How much frustration a ferromagnet on the Cairo pentagonal lattice with centred pentagons survives, J = (−1, J₂, −1, −1, −1)

Spins 1/2 sit on the infinite Cairo pentagonal lattice with centred pentagons. Its 2D cell has ten sites (A1, A2, B1 to B4, C1 to C4), and B3(0,−1) is B3 shifted by (0,−1) cells. Each cell's 30 bonds form five symmetry classes:
class 1, J₁ = −1: A1–B1, A1–B2, A1–B3(0,−1), A1–B4, A2–B1(1,1), A2–B2(1,0), A2–B3, A2–B4 (making a connected net)
class 2, J₂ > 0: B1–B4(−1,0), B2–B3 (making dimers)
class 3, J₃ = −1: A1–C1, A1–C2, A1–C3, A1–C4, A2–C1, A2–C2(0,1), A2–C3(1,1), A2–C4(1,0) (spokes, making a connected net)
class 4, J₄ = −1: B1–C3, B2–C4, B3–C2(0,1), B4–C1 (spokes, making dimers)
class 5, J₅ = −1: B1–C2(−1,0), B1–C4, B2–C1, B2–C3(0,1), B3–C1, B3–C3(0,1), B4–C2, B4–C4(1,0) (spokes, making squares)
H = Σ J Sᵢ·Sⱼ counts each bond once, with ħ = 1. Bound J₂*, the largest J₂ at which the fully polarized state is a ground state.

Bounds are rounded outwards (lower ones down, upper ones up), and a tiny safety margin can shift even round values. Gaps and percentages come from the printed bounds.

Let p₁, p₂, p₃, p₄, p₅ average the singlet projector Π = 1/4 − S·S by class. A cell's energy exceeds the polarized state's by 8p₁ − 2J₂p₂ + 8p₃ + 4p₄ + 8p₅. Three spins obey aΠ₁₂ + bΠ₂₃ ≥ Π₁₃/(1/a + 1/b) for a, b > 0, like conductances in series. The path B1–C4–B4(−1,0) spans a class-2 bond. Sharing each ferromagnetic coupling among that path's symmetry copies gives 2 to each of its two class-5 bonds. So J₂* ≥ 1/(2 × 1/2) = 1.

To test magnons of long wavelength, tilt the spins by small angles proportional to u = 0, 2, 6, −6, 0, −6, −2, 5, 2, −5 on A1, A2, B1, B2, B3, B4, C1, C2, C3, C4, growing by 10 and −6 per cell along the axes. A bond's Π is then proportional to (Δu)², and by class Σ(Δu)² is 2 × 2² + 4 × 6² + 2 × 8² = 280, 6² + 22² = 520, 2 × 2² + 2 × 3² + 2 × 4² + 2 × 5² = 108, 2 × 1² + 2 × 4² = 34 and 2 × 2² + 2 × 4² + 4 × 11² = 524. So J₂* ≤ (280 + 108 + 34 + 524)/520 = 473/260 < 1.820.

Each of these optimized states lies below the polarized one for J₂ over its entry, by interval arithmetic.
state | J₂* ≤
one magnon, with Bloch phases (1°, 1°) per cell | 1.819
20 unentangled spins, repeated by (1,1) (1,−1), with p₂ = 0.05 | 2.045
two 10-site clusters, repeated by (1,1) (1,−1), with p₂ = 0.48 | 2.023
two 10-site clusters joined by four 4-site gates, repeated by (1,1) (1,−1), with p₂ = 0.63 | 1.994
A search for compact bound states of two, three or four magnons found none that beats one magnon.

Spread the coefficients of 8p₁ − 2J₂p₂ + 8p₃ + 4p₄ + 8p₅ over a cluster to make an operator W, perhaps with added terms whose weights cancel over equivalent places. If W ≥ 0, then summing its symmetry copies shows that no state lies below the polarized one, so J₂* ≥ J₂. Here are six of 49 clusters tried with tuned weights, each the best trade-off of bound and simplicity in its size range, except V, picked as a weaker contrast:
I, C1 with four of its five neighbours and two further sites: C1, B2, B3, A1, A2, C4, C2(0,1)
II, B1 with its six neighbours and two further sites: B1, B4(−1,0), C3, C4, C2(−1,0), A1, A2(−1,−1), B2(0,−1), B3(0,−1)
III, B1 with its six neighbours and four further sites: B1, B4(−1,0), C3, C1(−1,0), C4, C2(−1,0), A1, A2(−1,−1), B2(0,−1), B3(0,−1), C1(0,−1)
IV, B1 with its six neighbours and six further sites: B1, B4(−1,0), C3, C4, C2(−1,0), A1, A2(−1,−1), B2, B3(−1,−1), A1(−1,0), A2(−1,0), B2(0,−1), B3(0,−1)
V, A1 with its eight neighbours and four further sites: A1, C1, C2, C3, C4, B1, B2, B4, B3(0,−1), B3, B1(1,0), B2(0,−1), B4(−1,0)
VI, B1 with its six neighbours and seven further sites: B1, B4(−1,0), C3, C1(−1,0), C4, C2(−1,0), A1, A2(−1,−1), A1(−1,0), A2(−1,0), B2, B3(−1,−1), B2(0,−1), B3(0,−1)
The table has the best J₂ at which a search by Newton's method certified each, to 0.001, with the number of free weights in brackets.
cluster | sites | equal weights | tuned weights | added pair terms | added four-site terms | gap relative to 1.819 | seconds
I | 7 | 1.357 | 1.499 (1) | none free | none free | 18% | 0.2
II | 9 | 1.386 | 1.636 (5) | 1.690 (6) | 1.701 (9) | 6.5% | 0.8
III | 11 | 1.365 | 1.657 (7) | 1.724 (12) | 1.732 (36) | 4.8% | 6
IV | 13 | 0.989 | 1.666 (10) | 1.726 (18) | not run | 5.1% | 8
V | 13 | 1.333 | 1.499 (1) | 1.694 (3) | not run | 6.9% | 3
VI | 14 | 0.980 | 1.675 (12) | 1.737 (24) | not run | 4.5% | 17

At J₂ = 1.66, number the sites of IV from 1 to 13 and share out these weights evenly:
Π, class 1, total 8: 5.61 over 1–6, 1–7; 0.81 over 2–10, 2–11; −1.05 over 6–8, 7–9; 3.6 over 6–13, 7–12; −0.97 over 8–11, 9–10
Π, class 2, total −3.32: −2.49 over 1–2; −0.83 over 12–13
Π, class 3, total 8: 0 over 3–6, 3–7; 6.39 over 4–6, 5–7; 1.61 over 4–11, 5–10
Π, class 4, total 4: 0.88 over 1–3; 3.12 over 4–8, 5–9
Π, class 5, total 8: 2.27 over 1–4, 1–5; 4.54 over 2–4, 2–5; 1.19 over 3–12, 3–13
Interval Cholesky factorization proves W ≥ 0.0047 outside the polarized multiplet, where it vanishes, so J₂* ≥ 1.66. The table's 1.666 comes from a separate certificate at that J₂, with the weights tuned to seven decimals.

The best lower bound is the table's entry for VI with added pair terms, whose certificate isn't printed. So 1.737 ≤ J₂* ≤ 1.819. Cluster VI closes 90% of the distance from 1 to 1.819. No state tried beats the single magnon's 1.819, but the bounds leave room for one.